Two bosons and an impurity in a one-dimensional trap

Two identical bosons A of mass 1 and an atom B of mass 6 move on a continuous line, each in a harmonic trap with ħ = ω = 1. Pairs repel by gδ(x − x′), with g(AA) = 10 and g(AB) = 10. E is the lowest level of odd parity of the internal motion, without the centre of mass's ½.

Bounds are rounded outwards (lower ones down, upper ones up). Gaps come from the printed numbers.

In mass-scaled coordinates this is a plane oscillator, where a pair of reduced mass μ makes a δ line of strength γ = g√μ: 10√(1/2) = 7.0711 for AA and 10√(6/7) = 9.2582 for AB. Each ordering fills a wedge of angle φ, with cos²φ = (1/2) × (6/7)/1² = 3/7 (49.107°) for AAB and cos²φ = (6/7) × (6/7)/6² = 1/49 (81.787°) for ABA. Free levels are 2, 4, 4, 6, 6, 6, 8, 8, …, and hard cores on all three pairs give 1 + 180°/49.107° in AAB, so 2 ≤ E ≤ 4.666.

In the free state with (1, 0) quanta along and across AA, √π V = 7.0711 + 2 × 9.2582 × 3/7 ≈ 15.007, so first order estimates 2 + 15.007/√π = 10.467, beyond even the hard-core value.

Weinstein weakens each line by letting it act on only n Hermite modes. With G their free resolvent, each negative eigenvalue of 1/γ + G(ε) is a level lifted above ε. Take ε = 3.58 and the mode x exp(−x²/2), which leaves 2.08 for the motion across. On one line G = Γ(−0.79)/2Γ(−0.29) = 0.62397. Between lines whose directions differ by θ, √π G = Σⱼ C(2j, j) 4⁻ʲ cos²ʲ⁻¹θ (cos²θ − 2j sin²θ)/(2j + 2 − ε):
AA and AB, θ = 49.107°: √(3/7) × [−1/1.58 − (5/14)/0.42 − (117/392)/2.42 − (135/784)/4.42 − 0.0892/6.42 + …], so the whole series gives G = −0.61607
AB and the other AB, θ = 180° − 81.787°: −√(1/49) × [−1/1.58 − (95/98)/0.42 − (573/19208)/2.42 − 0.000762/4.42 − 1.82×10⁻⁵/6.42 + …], so G = 0.23805.
On AA and the normalized sum of the AB modes (whose coupling to AA gains √2), 1/γ + G = [[0.14142 + 0.62397, −0.87125], [−0.87125, 0.10801 + 0.62397 + 0.23805]], with eigenvalues −0.0095 and 1.74. Of one free level under 3.58, none can stay, so E ≥ 3.58. At 3.63, [[0.870, −0.923], [−0.923, 1.098]] lifts zero of one, too few.

Rayleigh–Ritz with polynomials in each wedge's polar coordinates gives upper bounds. Gaps are relative to the shift from 2, about 2.20.
n | trial functions | lower | upper | gap | time
1 | hard cores | 3.58 | 4.67 | 50% | 80 ms
2 | 12 | 4.18 | 4.33 | 6.8% | 80 ms
4 | 40 | 4.19622 | 4.19689 | 0.030% | 0.096 s
8 | 84 | 4.196807 | 4.196865 | 0.0026% | 0.13 s
16 | 180 | 4.1968577 | 4.1968645 | 0.00031% | 0.27 s
32 | 288 | 4.1968633 | 4.1968645 | 5.5×10⁻⁵% | 0.61 s
So 4.1968633 ≤ E ≤ 4.1968645. Eight modes give 2.731 without AA (whose trial ⟨V⟩ is 0.287) and 2.850 without AB (whose trial ⟨V⟩ is 0.145).

The same methods enclose the other low levels of this symmetry.
level | free | bounds (lower at n = 8) | all cores hard
second | 4 | [5.248750, 5.248752] | 1 + 360°/81.787° ≈ 5.402 in ABA
third | 4 | [6.12492, 6.12525] | 3 + 180°/49.107° ≈ 6.665 in AAB
fourth | 6 | [7.226593, 7.226597] | 3 + 360°/81.787° ≈ 7.402 in ABA
fifth | 6 | [7.726211, 7.726212] | 1 + 360°/49.107° ≈ 8.331 in AAB
sixth | 6 | [8.0625, 8.0637] | 5 + 180°/49.107° ≈ 8.665 in AAB

Scaling all couplings:
g(AA), g(AB) | lower at n = 16 | upper
1, 1 | 2.6885907 | 2.6885936
5, 5 | 3.814877 | 3.814890
20, 20 | 4.4236307 | 4.4236338
100, 100 | 4.6166212 | 4.6166220